Bound states of a network with nine attractive vertices and four leads

The wires are AB, AD, BC, CD, CE, DF, EH, FG, GI, GJ, IK, IL, JM, LM of length 1. Half-infinite leads start at G, H, I and K. A continuous ψ has the energy ∫ψ′² + Σαψ(vertex)², with α = −1 at A, B, C, F, H, J, K, L and M; α = 0 at I; α = 2 at D, E and G. Count the levels λ = −κ² below the continuum, and bound them.

Bounds on λ and κ are rounded outwards (lower ones down, upper ones up), and for the supersolution κ coth κℓ is rounded down and κ/sinh κℓ up. Percentages and factors come from the printed bounds, and are rounded up.

For given vertex values, named after the vertices, the least energy is approached with ψ linear on the wires and nearly constant on the leads:

A² + B² + 2C² + 5D² + 4E² + F² + 5G² + 3I² + J² + L² + M² − 2AB − 2AD − 2BC − 2CD − 2CE − 2DF − 2EH − 2FG − 2GI − 2GJ − 2IK − 2IL − 2JM − 2LM
= (A − B − D)² + 4(E − C/4 − H/4)² − (1/4)(H + C)² + 2(C − B/2 − D/2)² − (1/2)(B + 3D)² + 8(D − F/8)² + (7/8)(F − 8G/7)² + (27/7)(G − 7I/27 − 7J/27)² + (20/27)(J − 7I/20 − 27M/20)² + (L − I − M)² − (27/20)(M + I)² + 3(I − K/3)² − (1/3)K².

With four negative squares, there are exactly four negative levels.

Cutting every wire at its midpoint lowers all levels, and forcing ψ = 0 at a vertex's neighbours raises the lowest. Either way, each attractive vertex is left at the centre of a star, whose κ solves one equation.

vertex | cut star | pinned star
A, B, F, J, L, M | κ[2 tanh(κ/2)] = 1, κ ≤ 1.044 | unbound: Σ1/ℓ = 2 ≥ 1
C | κ[3 tanh(κ/2)] = 1, κ ≤ 0.84 | unbound: Σ1/ℓ = 3 ≥ 1
H, K | κ[1 + tanh(κ/2)] = 1, κ ≤ 0.739 | unbound: Σ1/ℓ = 1 ≥ 1

So λ₁ ≥ −1.09. No pinned star binds, though the network does.

For given vertex values, the least energy plus κ²∫ψ² is a quadratic form. Its matrix Q has the diagonal α + κ×(leads) + Σκ coth κℓ and the off-diagonals −κ/sinh κℓ. At κ = 0.8, (κ coth κℓ, κ/sinh κℓ) is (1.204, 0.901) for ℓ = 1. Rounded down and applied to (9, 10, 6, 4, 2, 9, 10, 2, 15, 45, 14, 48, 60), Q gives

A: 1.408×9 − 0.901×(10 + 4) = 0.058
B: 1.408×10 − 0.901×(9 + 6) = 0.565
C: 2.612×6 − 0.901×(10 + 4 + 2) = 1.256
D: 5.612×4 − 0.901×(9 + 6 + 9) = 0.824
E: 4.408×2 − 0.901×(6 + 2) = 1.608
F: 1.408×9 − 0.901×(4 + 10) = 0.058
G: 6.412×10 − 0.901×(9 + 15 + 45) = 1.951
H: 1.004×2 − 0.901×2 = 0.206
I: 4.412×15 − 0.901×(10 + 14 + 48) = 1.308
J: 1.408×45 − 0.901×(10 + 60) = 0.29
K: 1.004×14 − 0.901×15 = 0.541
L: 1.408×48 − 0.901×(15 + 60) = 0.009
M: 1.408×60 − 0.901×(45 + 48) = 0.687

Such a positive vector with no negative row (a supersolution) makes Q positive semidefinite, so λ₁ ≥ −0.64. In general Q has one negative pivot for each level below −κ². Take the pivots from A to M.

At κ = 0.79 they are 1.40, 0.817, 1.60, 3.11, 3.65, 1.12, 5.66, 0.762, 4.25, 1.25, 0.797, 1.16, 0.00059, and at 0.789 the negative one is M's −0.0028, so −0.6241 ≤ λ₁ ≤ −0.6225.
At κ = 0.699 they are 1.32, 0.668, 1.20, 1.44, 2.24, 0.366, 3.85, −0.119, 4.37, 1.50, 0.661, 1.06, 0.0018, and at 0.698 the negative ones are H's −0.33 and M's −0.14, so −0.4887 ≤ λ₂ ≤ −0.4872.
At κ = 0.261 they are 1.05, 0.110, −6.83, 9.12, 3.99, 0.933, 4.28, 0.037, 3.10, 0.797, −0.039, 3.41, 0.0041, and at 0.26 the negative ones are C's −6.9, K's −0.040 and M's −0.0098, so −0.06813 ≤ λ₃ ≤ −0.06760.
At κ = 0.232 they are 1.04, 0.087, −9.18, 8.83, 3.96, 0.919, 4.22, 0.00016, 2.56, 0.102, −0.907, 1.35, −0.423, and at 0.231 the negative ones are C's −9.3, H's −0.0011, K's −0.068 and M's −0.33, so −0.05383 ≤ λ₄ ≤ −0.05336.

Against those upper bounds, κ² of the deepest cut stars overstates the binding energies by at most 76%, a factor of 2.3, a factor of 17 and a factor of 21, and the supersolution, with κ set just above the numerical ground state's, overstates the first by at most 2.9%.

With R the inverse of the zero-energy form's matrix, changing one α by −1/Rᵥᵥ makes that form singular, and a level passes through zero.

vertex | α | Rᵥᵥ | the count becomes
A | −1 | −11/27 | 3 for α ≥ 16/11 ≈ 1.45
B | −1 | −2/3 | 3 for α ≥ 1/2
C | −1 | 4/27 | 5 for α < −31/4
D | 2 | 4/27 | 5 for α < −19/4
E | 2 | 0 | 4 for every α
F | −1 | 40/27 | 5 for α < −67/40 ≈ −1.68
G | 2 | 7/27 | 5 for α < −13/7 ≈ −1.86
H | −1 | −104/27 | 3 for α ≥ −77/104 ≈ −0.740
I | 0 | 0 | 4 for every α
J | −1 | 0 | 4 for every α
K | −1 | −3 | 3 for α ≥ −2/3
L | −1 | 7/27 | 5 for α < −34/7 ≈ −4.86
M | −1 | −20/27 | 3 for α ≥ 7/20 ≈ 0.350